Closed-walk bounds for the Γ-matrix Kitaev model on the pendant-spin square-octagon lattice, K = (1, 1, 1)

Spins 3/2, each with five anticommuting Hermitian matrices Γ that square to 1, sit on the infinite square-octagon lattice with one extra site hanging from every site. Its 2D cell has eight sites (A1 to A4, B1 to B4), and A3(0,−1) is A3 shifted by (0,−1) cells. Each cell's ten bonds form three symmetry classes:
class 1, K₁ = 1: A1–A2, A1–A4, A2–A3, A3–A4 (making squares)
class 2, K₂ = 1: A1–A3(0,−1), A2–A4(−1,0) (making dimers)
class 3, K₃ = 1: A1–B1, A2–B2, A3–B3, A4–B4 (to the pendant sites, making dimers)
A site uses a different Γ for each of its bonds in H = Σ K ΓᵢΓⱼ. Bound the ground-state energy per site, e, without assuming a flux sector.

Bounds are rounded outwards (lower ones down, upper ones up), and any percentage after “over” down. Gaps come from the printed bounds.

Kitaev's mapping turns H into free Majorana fermions with conserved bond signs uᵢⱼ = −uⱼᵢ = ±1. For the best signs, e = −⟨|ε|⟩/2, averaged over the eigenvalues ε of Mᵢⱼ = iKuᵢⱼ. Row sums show |ε| ≤ 4. The moments μₙ = ⟨εⁿ⟩ count closed walks, and odd loops cancel against their reverses. Let w₁, w₂ be the mean product of iu around these loops, from −1 (π flux) to 1:
w₁: A1–A2–A3–A4, one square a cell
w₂: A1–A4–A2(1,0)–A1(1,0)–A3(1,−1)–A2(1,−1)–A4(0,−1)–A3(0,−1), one octagon a cell
With ΣK² = 4 at A1 and 1 at B1,
  μ₂ = 5/2
  μ₄ = 29/2 + w₁
  μ₆ = 103 + 18w₁
  μ₈ = 1591/2 + 228w₁ + 2w₂

Cauchy–Schwarz gives e ≥ −√μ₂/2 ≥ −0.7906. An even polynomial that touches t = |ε| from above at 1 and 5/2 uses more:
  1475 + 2211t² − 272t⁴ + 16t⁶ − 3430t = (t − 1)²(2t − 5)²(59 + 28t + 4t²) ≥ 0.
Averaging gives 3430⟨|ε|⟩ ≤ 9413/2 + 16w₁, which is at most 9445/2, at w₁ = 1. So e ≥ −1889/2744 > −0.6885.

For a trial sector, take u = 1 along each bond as listed, but −1 on A1–A3(0,−1), repeated in every cell. Then w₁ = −1 and w₂ = −1, and this sector has μ₄ = 27/2 and μ₆ = 85. Hölder's inequality gives e ≤ −√(μ₂³/μ₄)/2 ≤ −0.5379, and polynomials under |ε| of degree 8, 12, 16, 20 and 60 give −0.5985, −0.6205, −0.6405, −0.6473 and −0.6544. An uncertified band sum is −0.6545.

Any even polynomial above |ε| on [0, 4] bounds e from below once every loop is given its worst flux. A linear program picks one of each degree, and Sturm's theorem checks it. The last two columns describe the uncertified optimum, and like the gap they use the loop relations.
degree | loop types | e ≥ | with loop relations | relative gap to −0.6544 | touches at t | w₁, w₂
2 | 0 | −0.7906 | −0.7906 | 21% | 1.6 | –
4 | 1 | −0.7503 | −0.7503 | 15% | 1.4, 4.0 | −1
6 | 1 | −0.6820 | −0.6820 | 4.2% | 0.9, 2.7 | −0.28
8 | 2 | −0.6762 | −0.6762 | 3.3% | 0.8, 2.5, 4.0 | −0.58, −1
10 | 4 | −0.6653 | −0.6645 | 1.5% | 0.7, 2.1, 2.9 | −0.43, −0.43
12 | 6 | −0.6627 | −0.6618 | 1.1% | 0.6, 2.0, 2.8, 4.0 | −0.59, 1
14 | 11 | −0.6594 | −0.6585 | 0.63% | 0.6, 1.7, 2.5, 2.9 | −0.85, 1
16 | 22 | −0.6585 | −0.6576 | 0.49% | 0.5, 1.6, 2.4, 2.9, 4.0 | −0.84, 1
18 | 45 | −0.6571 | −0.6560 | 0.24% | 0.5, 1.4, 2.1, 2.7, 3.0 | −0.97, −0.16
20 | 95 | −0.6568 | −0.6559 | 0.23% | 0.5, 1.4, 2.1, 2.6, 3.0, 4.0 | −0.98, −0.39
The 7806 loop relations at degree 20 are among the linear inequalities that follow when two loops' signs fix that of a third.

The best lower bound is the table's entry for degree 20 with loop relations, from a separate polynomial that isn't printed. So −0.6559 ≤ e ≤ −0.6544. At degree 20 with the loop relations, w₁ ≥ −0.21 would force e ≥ −0.6543, so over 60% of those squares have π flux. The 0.0015 between the bounds is too wide for this energy argument to fix the sign of w₂.